A moment bootstrap for the Hubbard model on the Lieb ladder at n = 1

Spin-½ electrons move on an infinite one-dimensional lattice with sites A, B, C, D and E in each cell. Each cell's bonds, with the far end's cell offset in brackets, are of two types:
  α: A–C, B–D, C–A(1), D–B(1)
  β: A–E, B–E
Coordination numbers are 3 for A and B, and 2 for C, D and E.

  H = −Σ_bonds t T_ij + Σ_sites (U/2) q_i²,

with T_ij = Σ_σ (c†_iσ c_jσ + h.c.) and q_i = n_i − 1. Here t = 1 and U = 10. There is n = 1 electron per site, and e is the ground-state energy per site. Which families of operators raise the lower bound on e most?

Bounds on e are rounded outwards (lower ones down, upper ones up). Gaps and percentages come from the rounded bounds.

For any operators O_a, the matrix ⟨O_a† O_b⟩ is positive semidefinite. The expectation values (moments) of a ground state averaged over the symmetries of H, particle–hole included, obey this. So the least energy of all symmetric moments that do, and that have the given density, is a lower bound, which a sum of squares certifies. Sites are named by position, so B1 is site B of cell 1. The equations of motion
  [c↑(A1), H] = −[c↑(C0) + c↑(C1) + c↑(E1)] + 10(n↓(A1) − ½) c↑(A1),
  [c↑(C0), H] = −[c↑(A0) + c↑(A1)] + 10(n↓(C0) − ½) c↑(C0),
  [c↑(E0), H] = −[c↑(A0) + c↑(B0)] + 10(n↓(E0) − ½) c↑(E0)
suggest which O to try.

Positive density matrices on single bonds, kept throughout, give e ≥ −0.9656. At that optimum the amplitudes g = ⟨c†_i↑ c_j↑⟩ around site A have Σg² = 3 × 0.3463² ≈ 0.360, above Pauli's limit ⟨n↑⟩(1 − ⟨n↑⟩) = 0.500 × 0.500 ≈ 0.250. Operators are taken from windows: those of radius 0 to 8, counted in bonds, around the site C0 hold 1, 3, 7, 11, …, 32 and 38 sites. Taking as O every c_i and c†_i in the largest window gives −0.9012. That optimum has Σg² = 3 × 0.271² ≈ 0.220. The site is empty, spin up, spin down or doubly occupied with probabilities 0.0398, 0.4602, 0.4602 and 0.0398, for which Cauchy–Schwarz allows 0.4602(√0.0398 + √0.0398)² ≈ 0.073, so no state has these moments. Adding b_iσ = (2n_i,−σ − 1)c_iσ gives −0.4222. With windows of radius 0, 1, 2, 3, 5 and 8 this bound is −0.9656, −0.7044, −0.4656, −0.4225, −0.4222 and −0.4222.

Upper bounds come from trial states. Uncorrelated sites, filled at random so as to minimize just the on-site terms, have energy 0. A Hartree–Fock state (local spins up to 0.48, a net spin of 0.10 per site) gives e ≤ −0.2364. Matrix-product states of bond dimension 16, 40 and 100 give e ≤ −0.2903, −0.2945 and −0.2950, the last with Sᶻ = 1/2 per cell. A gap is the distance from a lower bound to −0.2950, relative to the energy 0.2950 gained over the uncorrelated sites.

Each round now tries every remaining family and keeps the best. One-site operators fill the window of radius 4, and the others that of radius 3, which has 10 bonds. Here a pair i, j is a bond; a triple i, j, k is any three connected sites; l is two bonds from i; S is the spin. Adjoints and all spin components are included. The 4-site ρ is the density matrix of the sites A0 B0 C0 E0. A ground state also has ⟨[H, O]⟩ = 0, which is tried for number-conserving O of low degree whose equation needs no new moments. Trials above a size limit were skipped. Each entry is the rise of the rounded lower bound, in percent of the distance 0.1272 from −0.4222 to the upper bound, and 0 stands for anything under 0.05.
family | new moments at first | round 1 | round 2 | round 3 | round 4 | round 5
{n_i, n_i², S_i, c†_i c_j} | 197 | 0 | 0 | 0 | 0 | 0
{c_i c_i, c_i c_j} | 66 | 0 | 0 | 0 | 0 | 0
q_i c_j | 169 | 17.6 | 0.6 | 0.1 | 0.3 | kept
S_i c_j | 192 | 71.4 | kept | kept | kept | kept
c†_i c_j c_j | 168 | 3.8 | 0.4 | 0.1 | 0.2 | not tried
S_i S_j | 50 | 0 | 0 | 0 | 0 | 0
S_i b_j | 192 | 59.4 | 10.5 | kept | kept | kept
c†_i c_j c_k | 945 | 9.4 | 5.3 | not tried | not tried | not tried
S_i c_l | 306 | 15.3 | 5.8 | 5.8 | kept | kept
S_i S_l | 82 | 0 | 0 | 0 | 0 | 0
4-site ρ | 444 | 11.8 | 3.3 | 3.0 | 0.3 | not tried
⟨[H, O]⟩ = 0 | 0 | 0 | 0 | 0 | 0.2 | 0.2
Most of what S_i b_j offered in round 1 is also supplied by S_i c_j. Most of what q_i c_j offered in round 1 is also supplied by S_i c_j.

In the ladder each row adds to those above it. The last columns are some uncertified means at one optimum. Sums and limits use their unrounded values.
added | moments | largest matrix | seconds for this solve alone | lower bound | gap | q_i² on C and D | T_ij on α | T_ij on β | S_i·S_j on α | S_i·S_j on β | Σg² | its Cauchy–Schwarz limit
bonds only | 15 | 4 | <0.1 | −0.9656 | 227% | 0.139 | 1.385 | 1.385 | −0.645 | −0.645 | 0.360 | 0.120
c_i | 36 | 38 | <0.1 | −0.9012 | 205% | 0.080 | 1.082 | 1.082 | −0.690 | −0.690 | 0.220 | 0.073
b_i | 110 | 76 | <0.1 | −0.4222 | 43% | 0.056 | 0.630 | 0.629 | −0.540 | −0.540 | 0.074 | 0.076
S_i c_j | 302 | 96 | 0.2 | −0.3314 | 12% | 0.052 | 0.528 | 0.544 | −0.375 | −0.384 | 0.053 | 0.069
S_i b_j | 581 | 116 | 0.5 | −0.3181 | 7.8% | 0.051 | 0.511 | 0.519 | −0.387 | −0.391 | 0.049 | 0.067
S_i c_l | 1112 | 140 | 1 | −0.3107 | 5.3% | 0.050 | 0.498 | 0.516 | −0.367 | −0.387 | 0.048 | 0.067
q_i c_j | 1429 | 160 | 3 | −0.3103 | 5.2% | 0.049 | 0.496 | 0.516 | −0.366 | −0.388 | 0.047 | 0.066
⟨[H, O]⟩ = 0 | 1429 | 160 | 3 | −0.3101 | 5.1% | 0.048 | 0.491 | 0.512 | −0.367 | −0.390 | 0.047 | 0.065
A spin with three neighbours has Σ_j S_i·S_j ≥ −1.25. In the row 'b_i', site A holds a spin with probability 0.917, which allows −1.146, yet the sum is −1.621. The later rows respect this to 0.01 at that site.

From the bound −0.3101 after round 5, leaving out b_i costs 0.1091; c_i costs 0.0995; S_i c_j costs 0.0134; S_i b_j costs 0.0131; S_i c_l costs 0.0079; q_i c_j costs 0.0004; ⟨[H, O]⟩ = 0 costs 0.0002.

The gap 0.0151 of the best bound splits among the terms of H by the difference of their uncertified means:
term | coefficient per site | mean in the bound | in the best trial state | part of the gap
q_i² on A and B | 2 | 0.07034 | 0.06733 | −0.0060
q_i² on C and D | 2 | 0.04825 | 0.04626 | −0.0040
q_i² on E | 1 | 0.05029 | 0.04655 | −0.0037
T_ij on α bonds | −0.8 | 0.49094 | 0.47299 | 0.0144
T_ij on β bonds | −0.4 | 0.51203 | 0.47607 | 0.0144

Result: −0.3101 ≤ e ≤ −0.2950, a gap of 5.1%. The best mean-field energy found, −0.2364, is too high by 0.0586 to 0.0737.